A donor in a flat parabolic dot

The confinement has ω_x = 0.5 and ω_y = 4. In effective atomic units and without spin, H = ½p² + 0.125x² + 8y² − 1/r. Enclose E, the lowest level with odd parity under x → −x and even parity under y → −y, in the 2D continuum.

Bounds, including intermediate ones, are rounded outwards (lower ones down, upper ones up). Gaps and percentages come from the printed numbers.

Expanded, H = H₀ − 1/r with H₀ = ½p² + 0.125x² + 8y². Its normal modes have Ω = 0.5 along x, with one quantum of 0.5 for the odd parity; Ω = 4 along y. So its spectrum in the sector starts at E₀ = 2.75.

Dropping the harmonic terms leaves the Coulomb level n = 3/2, so E ≥ −2/9. Giving 0.175p² to the attraction puts its level n = 3/2 at −(2/9)/0.35. Then H₀ − 0.175p² starts at 2.75·√0.65 ≥ 2.2171. Together, E ≥ 1.5821. From above, the trial function r e^(−λr) with n, abs(m) = 3/2, 1 has ⟨H⟩ = 0.5λ² − (2/3)λ + (335/32)/λ², and λ = 2.3 gives E ≤ 3.0907.

To prove E ≥ ε, show that H − ε has no negative eigenvalue. For a share t of the kinetic energy, write H − ε = [t(p² + λ²)/2 − 1/r] + W. The bracket is diagonal in the Sturmians, which are Coulomb functions with the common exponent λ and ⟨1/r⟩ = 1. Its entries are tλn − 1, with n = radial nodes + |m| + ½, so only the first few are negative. If W ≥ 0, then W ≥ WP(PWP)⁻¹PW for any projector P (Aronszajn), and with P on a few Sturmians that leaves a finite matrix. For one function φ, with w = ⟨s, Wφ⟩ on each Sturmian s, the determinant changes sign, so that one negative eigenvalue is lifted, if ⟨φ, Wφ⟩ + Σw²/(tλn − 1) < 0. Sturmians left out of a table have w = 0.

Take t = 0.17, λ = 3 and ε = 1.72. Then H₀ − 0.085p² starts at 2.75·√0.83 ≥ 2.5053. That is at least ε + tλ²/2 = 2.485, so W ≥ 0. For the single Sturmian φ with n, abs(m) = 3/2, 1,
  Wφ = [3.735/r − 6.22 + 0.125x² + 8y²]φ.
The table has each operator's element between s and φ at λ = 1. By scaling, w is their sum with the weights −6.22/3 ≈ −2.07333, 0.125/3³ ≈ 0.00462963 and 8/3³ ≈ 0.296296, plus 3.735 for s = φ.
s (n, abs(m)) | overlap | x² | y² | w | tλn − 1 | w²/(tλn − 1)
3/2, 1 | 3/2 | 45/8 | 15/8 | 1.2066 | −0.235 | −6.1952
5/2, 1 | −√3/2 | −45√3/8 | −15√3/8 | 0.78820 | 0.275 | 2.2591
7/2, 1 | 0 | 45√6/16 | 15√6/16 | 0.71231 | 0.785 | 0.64635
7/2, 3 | 0 | 21√10/16 | −21√10/16 | −1.2106 | 0.785 | 1.8669
9/2, 1 | 0 | −9√10/16 | −3√10/16 | −0.18392 | 1.295 | 0.026121
9/2, 3 | 0 | −3√70/16 | 3√70/16 | 0.45755 | 1.295 | 0.16166
The last column and ⟨φ, Wφ⟩ = 1.2066 add up to −0.028 < 0. That lifts the bracket's only negative entry, so E ≥ 1.72.

Now P takes all Sturmians with n ≤ N. The upper bound is Rayleigh–Ritz's in the same shells, with its own λ, and both are checked in interval arithmetic.
N | functions | λ | t | lower | upper | gap/binding | seconds, given λ
3/2 | 1 | 2.9 | 0.18 | 1.73 | 3.1 | 1.6 | 0.01
5/2 | 2 | 2.2 | 0.246 | 1.79 | 2.83 | 1.2 | 0.01
7/2 | 4 | 3.5 | 0.123 | 1.821 | 2.17 | 0.40 | 0.01
11/2 | 9 | 4 | 0.094 | 1.864 | 1.964 | 0.12 | 0.009
15/2 | 16 | 4 | 0.0924 | 1.8797 | 1.909 | 0.034 | 0.01
21/2 | 30 | 4 | 0.0918 | 1.88599 | 1.8920 | 0.0070 | 0.02
29/2 | 56 | 5 | 0.06211 | 1.886813 | 1.88722 | 4.7e-4 | 0.04
41/2 | 110 | 6 | 0.04451 | 1.8868870 | 1.8868966 | 1.1e-5 | 0.08
57/2 | 210 | 6 | 0.04451 | 1.88689190 | 1.88689225 | 4.1e-7 | 0.2
The binding energy obeys 0.86310775 ≤ E₀ − E ≤ 0.86310810, and relative gaps use its lower end. The earlier lower bounds fall short of the best upper one by 244% (free atom), 35% (shared kinetic energy) and 19% (one-function projection).

Keeping only the lowest angular momenta, at N = 41/2 and the same λ, with t searched afresh:
max abs(m) | its weight in ψ at N = 57/2 (uncertified) | lower | upper
1 | 0.8109 | 1.68 | 2.76
3 | 0.1525 | 1.829 | 2.12
5 | 0.0294 | 1.870 | 1.953
7 | 0.0058 | 1.8822 | 1.906
9 | 0.0012 | 1.8857 | 1.8919

The best Ritz function's moments (uncertified), with the first trial's in brackets, are ⟨1/r⟩ ≈ 0.998 (1.53), ⟨x²⟩ ≈ 1.80 (0.709) and ⟨y²⟩ ≈ 0.121 (0.236).

Other levels, bounded the same way:
sector | level | lower | upper | level − E ≥ | ≤
even in x, even in y | 1 | −1.13749 | −1.13747 | −3.02439 | −3.02436
even in x, odd in y | 1 | 4.83098 | 4.83099 | 2.94408 | 2.94410
odd in x, odd in y | 1 | 6.01338 | 6.01339 | 4.12648 | 4.12650

Varying a factor on the confining frequencies:
factor | E₀ | binding at least | at most
0.3 | 0.825 | 0.53821 | 0.53822
0.7 | 1.925 | 0.74458 | 0.74459
1 | 2.75 | 0.86310 | 0.86311
1.4 | 3.85 | 0.99692 | 0.99695